Two qubits with XY exchange, and two modes with transverse coupling

With Pauli matrices X, Y, Z and untruncated oscillators a and b, in units of a's quantum,
H = 0.5(X₁X₂ + Y₁Y₂) + a†a + b†b + 0.3X₁(a + a†) + 0.4(X₁ + X₂)(b + b†).
Bound the ground energy E from below, by sums of squares and by constraints on the ground state's moments.

Bounds are rounded outwards (lower ones down, upper ones up). Gaps and percentages come from the printed numbers, unless stated otherwise.

H is real and commutes with X₁X₂ and Y₁Y₂(−1)^(a†a + b†b). A Ritz state with up to 6 quanta gives E ≤ −1.04603524, which is S ≈ 0.0460 below the uncoupled level at −1.000. Dropping the squares A†A with A = 0.3X₁ + a and A†A with A = 0.4(X₁ + X₂) + b leaves −0.41 + 0.18X₁X₂ + 0.5Y₁Y₂, so E ≥ −1.0900, a gap of 0.96 S.

Any other squares A†A may be dropped too, if what remains acts on the qubits alone. Letting A combine a, a†, b, b† and qubit operators of the same symmetry gives −1.0472, closing 97% of that gap. Further terms in A, the best pair first, with the runners-up in brackets:
Y₁Y₂a and Y₁Y₂a†: −1.046060, 99.9% closed (in their place, the pair with Z₁Z₂a would reach about −1.046060 and that with X₁X₂a −1.047113).

Pruned and rounded, such a certificate is H = R + Σ Qᵢⱼvᵢ†vⱼ, with Q positive semidefinite and given by its lower triangle:
v = (X₁, X₂, iZ₁Y₂, a, a†, b, Y₁Y₂a),
Q = [0.37; 0.156, 0.207; 0.197, −0.053, 0.263; 0.131, 0.017, 0.036, 0.491; 0.055, −0.017, 0.071, 0, 0.022; 0.4, 0.4, 0, 0, 0, 1; −0.035, 0, −0.114, 0, 0, 0, 0.487].
Expanding reproduces H's terms with oscillators, here up to adjoints:
X₁a: 0.131 + 0.055 + 0.114 = 0.3
X₁b: 0.4
X₂b: 0.4
a†a: 0.491 + 0.022 + 0.487 = 1
b†b: 1
X₂a: 0.017 − 0.017 = 0
iZ₁Y₂a: −0.035 − 0.036 + 0.071 = 0
What remains is R = −0.862 + 0.188X₁X₂ + 0.106(Y₁Y₂ − Z₁Z₂), whose lowest eigenvalue gives E ≥ −1.05. This short version closes 91% of the first gap.

Allowing every A that is linear in the oscillators is the same as minimizing ⟨H⟩ over moments of degree 2 with all ⟨A†A⟩ ≥ 0, and gives −1.046060. An eigenstate also has ⟨[H, O]⟩ = 0, which that optimum violates. Of the most violated cases, these four gain most, with shares from unrounded bounds:
[H, X₂a] = −0.3X₁X₂ − X₂a − iY₁Z₂a has the mean −3.2e-4. Imposed alone, it closes under 1% of what is left.
[H, X₁a] = −0.3 − X₁a − iZ₁Y₂a has the mean 3.2e-4. Imposed alone, it closes under 1% of what is left.
[H, iZ₁Y₂a] = 0.3Y₁Y₂ − X₁a − iZ₁Y₂a + 0.6(Y₁Y₂a² + Y₁Y₂a†a) + 0.8(Y₁Y₂ab + Y₁Y₂b†a − Z₁Z₂ab − Z₁Z₂b†a) has the mean −3.2e-4. Imposed alone, it closes under 1% of what is left.
[H, iY₁Z₂a] = −0.3Z₁Z₂ − X₂a − iY₁Z₂a − 0.6(Z₁Z₂a² + Z₁Z₂a†a) + 0.8(Y₁Y₂ab + Y₁Y₂b†a − Z₁Z₂ab − Z₁Z₂b†a) has the mean 3.2e-4. Imposed alone, it closes under 1% of what is left.
A ground state has ⟨O†[H, O]⟩ ≥ 0 as well, since O cannot lower its energy. The cases that limit the fourth moments are
O = a²: ⟨0.6X₁a†²a + 2a†²a²⟩ ≤ 0.
O = ab: ⟨0.4(X₁a†b†a + X₂a†b†a) + 0.3X₁a†b†b + 2a†b†ab⟩ ≤ 0.
O = b²: ⟨0.8(X₁b†²b + X₂b†²b) + 2b†²b²⟩ ≤ 0.

In the table O runs over the products whose commutator fits the degree, and ⟨Oᵢ†[H, Oⱼ]⟩ is a positive matrix.
constraints | moments | lower bound | gap/S | time
degree 2: squares | 35 | −1.046060 | 5.4e-4 | 9 ms
and [H, O] | 35 | −1.046054 | 4.1e-4 | 10 ms
and O†[H, O] | 35 | −1.046054 | 4.1e-4 | 20 ms
degree 4: squares alone | 151 | −1.046060 | 5.4e-4 | 70 ms
and O†[H, O] for O = a², ab, b² | 151 | −1.04603526 | 4.3e-7 | 80 ms
and [H, O] | 151 | −1.04603526 | 4.3e-7 | 0.1 s
and O†[H, O] | 151 | −1.04603526* | 4.3e-7 | 0.2 s
*Proved, but the solver was too inaccurate to tell whether these constraints give more.
Squares of degree 4 alone gain nothing, as their quartic terms cannot cancel. The solver's residuals are bounded with the ground state's ‖aᵏψ‖ ≤ 0.3ᵏ and ‖bᵏψ‖ ≤ 0.8ᵏ, which follow from taking those powers for O. Maximizing ⟨H⟩ under the last row's constraints gives E ≤ −1.0460352 with no trial state.

With ⟨H⟩ held below the Ritz bound, the sixth row encloses these moments of the equal mixture of ground states:
moment | first row's optimum (uncertified) | proved
⟨X₁X₂⟩ | −1.000 | [−1.0000, −0.9999]
⟨Y₁Y₂⟩ | −0.954 | [−0.9541, −0.9539]
⟨X₁a⟩ | −0.157 | [−0.1570, −0.1569]
⟨X₁b⟩ | within 1e-4 of 0 | [−0.0001, 0.0001]
⟨X₂b⟩ | within 1e-4 of 0 | [−0.0001, 0.0001]
⟨a²⟩ | 0.047 | [0.0470, 0.0471]
⟨a†a⟩ | 0.025 | [0.0251, 0.0252]
⟨b†b⟩ | within 1e-4 of 0 | [−0.0001, 0.0001]